Limits on short-range order in an alloy on the 1/5-depleted square lattice

The infinite 1/5-depleted square lattice consists of the integer points (x, y) with x + 2y not divisible by 5, with metric R² = x² + y². A fraction θ of the sites hold solute atoms (n = 1), and the rest host atoms (n = 0). Each symmetry class of pairs has a mean P = ⟨nᵢnⱼ⟩ and a Warren–Cowley parameter α = (P − θ²)/(θ − θ²).

class | R² | example | pairs per site
1 | 1 | (1,0) to (2,0) | 1
1′ | 1 | (0,1) to (1,1) | 1/2
2 | 2 | (1,0) to (0,1), ends share no class-1 neighbours | 1
3 | 4 | (1,0) to (3,0), a site at its midpoint | 1

Bound α₃ from both sides, over all arrangements with (θ, α₁, α₁′, α₂) = (1/4, 0.25, −0.25, −0.3), (1/4, 0.5, 0.25, −0.2), (2/5, −0.5, 0.35, −0.15), (2/5, −0.4, −0.5, −0.25) or (2/5, −0.4, −0.1, −0.4).

An inequality that holds in every state of a small cluster can be averaged over all the cluster's symmetry images. That makes it a linear constraint on the moments (θ, P₁, P₁′, P₂, P₃) in any configuration, periodic or not. Below, a, b, c, … are the values on a cluster's sites, in order, and brackets give the classes of their pairs. Coexisting domains of periodic structures attain any weighted mean of their moments.

For (1/4, 0.25, −0.25, −0.3), P = (1 + 3α)/16.
Trivially P₁ ≥ 0, so α₁ ≥ −1/3. Let I be solute atoms only at (0,−1), (0,1), (2,1), (0,3), with periods (4,−2), (2,4) (16-site cell), with moments (1/4, 0, 0, 0, 1/4). Pure I attains it.
On the pair a (1,0), b (2,0) [in class 1], L₁ = ⟨b(1−a)⟩ = θ − P₁ ≥ 0.
P₁ = θ − L₁ ≤ 1/4, so α₁ ≤ 1. Let II be the pure host, with moments (0, 0, 0, 0, 0). Let III be the pure solute, with moments (1, 1, 1, 1, 1). The mixture (3/4) II + (1/4) III attains it.

Now fix α₁ = 0.25, so that P₁ = 7/64.
Trivially P₁′ ≥ 0, so α₁′ ≥ −1/3. Let IV be solute atoms only where x + y ≡ 0 mod 2 (8-site cell), with moments (1/2, 0, 0, 1/2, 1/2). Let V be solute atoms only where 4x + 3y ≡ 1, 3, 8, 9, 14, 17, 19, 22, 23, 24 mod 25 (20-site cell), with moments (1/2, 3/10, 0, 1/5, 1/5). The mixture (1/2) II + (13/96) IV + (35/96) V attains it.
On (0,1), (1,1) [in class 1′], L₂ = ⟨b(1−a)⟩ = θ − P₁′ ≥ 0.
P₁′ = θ − L₂ ≤ 1/4, so α₁′ ≤ 1. Let VI be solute atoms only where 2x − y ≡ 2, 3 mod 5 (4-site cell), with moments (1/2, 0, 1/2, 0, 0). The mixture (39/64) II + (9/32) VI + (7/64) III attains it.

Now fix α₁′ = −0.25, so that P₁ = 7/64 and P₁′ = 1/64.
Trivially P₂ ≥ 0, so α₂ ≥ −1/3. Let VII be solute atoms only where 3x + y ≡ 1, 2, 8, 9 mod 10 (8-site cell), with moments (1/2, 1/2, 0, 0, 0). The mixture (1/4) II + (1/2) I + (1/32) VI + (7/32) VII attains it.
On the right triangle a (1,0), b (0,1), c (1,1) [ac in class 1; bc in 1′; ab in 2], the integer N = b+c−a has ⟨N⟩ = θ and ⟨N²⟩ = 3θ − 2P₁ + 2P₁′ − 2P₂, so N(N−1) ≥ 0 gives L₃ = θ − P₁ + P₁′ − P₂ ≥ 0.
P₂ = θ − P₁ + P₁′ − L₃ ≤ 5/32, so α₂ ≤ 1/2. The mixture (33/64) II + (9/32) IV + (3/16) VII + (1/64) III attains it.

Now fix α₂ = −0.3, so that P₁ = 7/64, P₁′ = 1/64 and P₂ = 1/160.
Trivially P₃ ≥ 0, so α₃ ≥ −1/3. Let VIII be solute atoms only where 4x + 3y ≡ 2, 3, 12, 13, 22 mod 25 (20-site cell), with moments (1/4, 0, 0, 0, 0). Let IX be solute atoms only where 2x − y ≡ 1, 2, 8, 9 mod 10 (8-site cell), with moments (1/2, 1/4, 1/4, 1/2, 0). The mixture (1/4) II + (1/2) VIII + (1/40) VI + (1/80) IX + (17/80) VII attains it.
On (1,0), (2,0), (3,0) [ab in 1; bc in 1′; ac in 3], (b+c−a)(b+c−a−1) ≥ 0 gives L₄ = θ − P₁ + P₁′ − P₃ ≥ 0.
P₃ = θ − P₁ + P₁′ − L₄ ≤ 5/32, so α₃ ≤ 1/2. Let X be solute atoms only where y ≡ 0 mod 2 (8-site cell), with moments (1/2, 1/4, 1/4, 0, 1/2). The mixture (21/80) II + (19/40) I + (1/80) IV + (1/16) X + (3/16) VII attains it. These bounds on α₃ span 63% of a lone pair's range, −1/3 to 1.

For (1/4, 0.5, 0.25, −0.2), P = (1 + 3α)/16, so P₁ = 5/32, P₁′ = 7/64 and P₂ = 1/40.
On the sites of L₄, (a−b+c)(a−b+c−1) ≥ 0 gives L₅ = θ − P₁ − P₁′ + P₃ ≥ 0.
P₃ = P₁ + P₁′ + L₅ − θ ≥ 1/64, so α₃ ≥ −1/4. The mixture (33/64) II + (57/320) VI + (3/160) IX + (87/320) VII + (1/64) III attains it.
P₃ = θ − P₁ + P₁′ − L₄ ≤ 13/64, so α₃ ≤ 3/4. The mixture (333/640) II + (3/320) IV + (57/160) X + (3/32) VII + (13/640) III attains it. These bounds on α₃ span 75% of a lone pair's range, −1/3 to 1.

For (2/5, −0.5, 0.35, −0.15), P = (4 + 6α)/25, so P₁ = 1/25, P₁′ = 61/250 and P₂ = 31/250.
Trivially P₃ ≥ 0, so α₃ ≥ −2/3. Let XI be solute atoms only where x + y ≡ 0 mod 3 (12-site cell), with moments (1/3, 0, 0, 1/6, 0). The mixture (7/125) II + (14/125) VIII + (33/125) XI + (51/125) VI + (4/25) IX attains it.
On the sites of L₄, (a+b−c)(a+b−c−1) ≥ 0 gives L₆ = θ + P₁ − P₁′ − P₃ ≥ 0.
P₃ = θ + P₁ − P₁′ − L₆ ≤ 49/250, so α₃ ≤ 3/20. The mixture (51/250) II + (6/25) IV + (51/125) VI + (18/125) X + (1/250) III attains it. These bounds on α₃ span 49% of a lone pair's range, −2/3 to 1.

For (2/5, −0.4, −0.5, −0.25), P = (4 + 6α)/25, so P₁ = 8/125, P₁′ = 1/25 and P₂ = 1/10.
On the sites of L₄, (a+b+c−1)(a+b+c−2) ≥ 0 gives L₇ = 1 − 3θ + P₁ + P₁′ + P₃ ≥ 0.
P₃ = 3θ + L₇ − 1 − P₁ − P₁′ ≥ 12/125, so α₃ ≥ −4/15. Let XII be solute atoms only where 2x − y ≡ 1, 4, 7 mod 10 (8-site cell), with moments (3/8, 0, 0, 1/8, 1/8). The mixture (3/125) XI + (96/125) XII + (2/25) VI + (16/125) VII attains it.
On a (1,−1), b (1,0), c (2,0), d (0,1), e (1,1), f (2,1), add these lines, whose means follow the arrows:
  −(b + c) → −2θ
  bc + cf → 2P₁
  ab + de → 2P₁′
  ac + bd → 2P₂
  −(ae + df) → −2P₃
Over 2⁶ states the least sum is −1, so L₈ = 1 − 2θ + 2P₁ + 2P₁′ + 2P₂ − 2P₃ ≥ 0.
P₃ = (1 − 2θ + 2P₁ + 2P₁′ + 2P₂ − L₈)/2 ≤ 38/125, so α₃ ≤ 3/5. Let XIII be solute atoms only where 2x − y ≡ 1, 4, 8, 12 mod 15 (12-site cell), with moments (1/3, 0, 0, 0, 1/6). Let XIV be solute atoms only where 2x − y ≡ 2, 4, 8 mod 10 (8-site cell), with moments (3/8, 1/8, 0, 0, 1/4). The mixture (2/125) I + (54/125) XIII + (24/125) XIV + (1/5) IV + (4/25) X attains it. These bounds on α₃ span 52% of a lone pair's range, −2/3 to 1.

For (2/5, −0.4, −0.1, −0.4), P = (4 + 6α)/25, so P₁ = 8/125, P₁′ = 17/125 and P₂ = 8/125.
On a (−1,−1), b (0,−1), c (1,−1), d (−1,0), e (1,0), f (−1,1), g (0,1), k (1,1), add:
  −(a + b + c + d + e + f + g + k) → −8θ
  ad + bc + ek + fg → 4P₁
  ab + ce + df + gk → 4P₁′
  bd + be + dg + eg → 4P₂
  ac + af + ck + fk → 4P₃
Over 2⁸ states the least sum is −2, so L₉ = 1 − 4θ + 2P₁ + 2P₁′ + 2P₂ + 2P₃ ≥ 0.
P₃ = (4θ + L₉ − 1 − 2P₁ − 2P₁′ − 2P₂)/2 ≥ 9/250, so α₃ ≥ −31/60. The mixture (27/125) XIII + (48/125) XI + (34/125) VI + (16/125) VII attains it.
On a (1,0), b (2,0), c (0,1), d (1,1), e (2,1), add:
  e − (a + b + d) → −2θ
  ab + ad + be + de → 4P₁
  2ac → 2P₂
  −2ce → −2P₃
  bd − ae → 0, in a further class 2′, with R² = 2
Over 2⁵ states the least sum is −1, so L₁₀ = 1 − 2θ + 4P₁ + 2P₂ − 2P₃ ≥ 0.
P₃ = (1 − 2θ + 4P₁ + 2P₂ − L₁₀)/2 ≤ 73/250, so α₃ ≤ 11/20. The mixture (32/125) I + (27/125) XIII + (16/125) IV + (18/125) VI + (32/125) X attains it. These bounds on α₃ span 64% of a lone pair's range, −2/3 to 1.

The searches whose results were kept took 0.1 s, with candidate clusters and inequalities already listed.